Electron capture from Be³⁺ (n = 1) into F⁸⁺ (n = 2)

An electron in ℝ³ has H = −½Δ − 9/r_A − 4/r_B in atomic units, with A and B fixed R apart. In ξ = (r_A+r_B)/R and η = (r_B−r_A)/R, the level 2pσ of FBe¹²⁺ has axial angular momentum m = 0, no node in ξ and one node in η, and 3dσ has one more in η (the names are those of the united atom). How close do their energies E come for 1.7 ≤ R ≤ 2.5?

Bounds are rounded outwards (lower ones down, upper ones up). Percentages and the tables' bounds on the gap come from the printed numbers.

A's n = 2 parabolic state with n₁ = 0, n₂ = 1 has E ≈ −81/8 − 4/R − 4/(3R²) − 8/(27R³), and B's n = 1 state with n₂ = 0 has E ≈ −8 − 9/R. To order 1/R these uncertified curves meet at 5/(17/8) = 2.35, and with all their terms at 2.01. Their combinations have 1 + 0 = 1 or 2 nodes in η.

With E = −2p²/R², 2r_Ar_B(H−E) is the sum of X = −∂(ξ²−1)∂ + p²(ξ²−1) − 13Rξ on ξ > 1 and Y = −∂(1−η²)∂ + p²(1−η²) − 5Rη on |η| < 1. Both levels use X's lowest eigenvalue α, with Y's second or third β. Those never coincide, so 2pσ and 3dσ can't cross. As α + β grows with p and vanishes at a level, the level is above a trial energy exactly when α + β > 0 there. On Laguerre and Legendre series, X and Y are diagonal plus a sum of squares. Dropping the squares beyond a cut gives exact floors under α and β, and zeroing the coefficients beyond it gives ceilings.
At R = 2.17 and p = 5.37, 2pσ has α ≤ −19.2 and β ≤ 19.1, so α + β ≤ −0.1, and 3dσ has α ≥ −19.23 and β ≥ 19.35, so α + β ≥ 0.12. In Y, 28.84(1−η²) − 10.85η crests at η = −0.19 with the value 29.9, 10.8 above 2pσ's β ≈ 19.1, so the electron has to tunnel from B to A.

At 2.17, cuts at N Laguerre and L Legendre terms give:
N | L | 2pσ | 3dσ | apart by at least | time
2 | 4 | [−40.5, −11.9] | [−27.0, −9.8] | overlap | 10 ms
2 | 6 | [−14.7, −12.2] | [−12.5, −11.8] | overlap | 10 ms
2 | 8 | [−12.49, −12.33] | [−12.18, −12.13] | 0.15 | 10 ms
2 | 10 | [−12.349, −12.344] | [−12.142, −12.137] | 0.202 | 10 ms
3 | 12 | [−12.346, −12.345] | [−12.139, −12.138] | 0.206 | 10 ms

From 1.7 to 2.5 the two trade places. The last column has each one's probability (uncertified) of being on B's side of the crest in Y's potential.
R | 2pσ | 3dσ | gap ≤ | on B
1.7 | [−13.58, −13.57] | [−12.81, −12.80] | 0.78 | 0.70, 0.30
2 | [−12.68, −12.67] | [−12.39, −12.38] | 0.30 | 0.53, 0.47
2.17 | [−12.3453, −12.3452] | [−12.1383, −12.1382] | 0.208 | 0.21, 0.79
2.4 | [−12.07, −12.06] | [−11.77, −11.76] | 0.31 | 0.02, 0.98
2.5 | [−11.98, −11.97] | [−11.62, −11.61] | 0.37 | 0.01, 0.99

A table says nothing between its rows, but the product RE falls as R grows, by the virial theorem. So on a stretch [x, y] the gap is at least (y × 3dσ's floor at y − x × 2pσ's ceiling at x)/y. For instance,
on [2.453, 2.5], (2.453×12.01 − 2.5×11.62)/2.5 ≥ 0.164;
on [2.412, 2.453], (2.412×12.05 − 2.453×11.69)/2.453 ≥ 0.158;
on [2.376, 2.412], (2.376×12.08 − 2.412×11.75)/2.412 ≥ 0.149;
on [2.176, 2.193], (2.176×12.335 − 2.193×12.102)/2.193 ≥ 0.137;
on [2.16, 2.176], (2.16×12.361 − 2.176×12.129)/2.176 ≥ 0.141;
on [2.144, 2.16], (2.144×12.387 − 2.16×12.155)/2.16 ≥ 0.140;
on [1.725, 1.807], (1.725×13.48 − 1.807×12.66)/1.807 ≥ 0.208;
on [1.7, 1.725], (1.7×13.57 − 1.725×12.77)/1.725 ≥ 0.603.
27 stretches prove a gap of at least 0.120, 71 stretches (0.9 s) prove 0.190, and 180 stretches (2.3 s) prove 0.204. So the least gap is in [0.204, 0.208], which fixes it to 2.0%; its top end is 2.6% of Be³⁺'s n = 1 binding energy.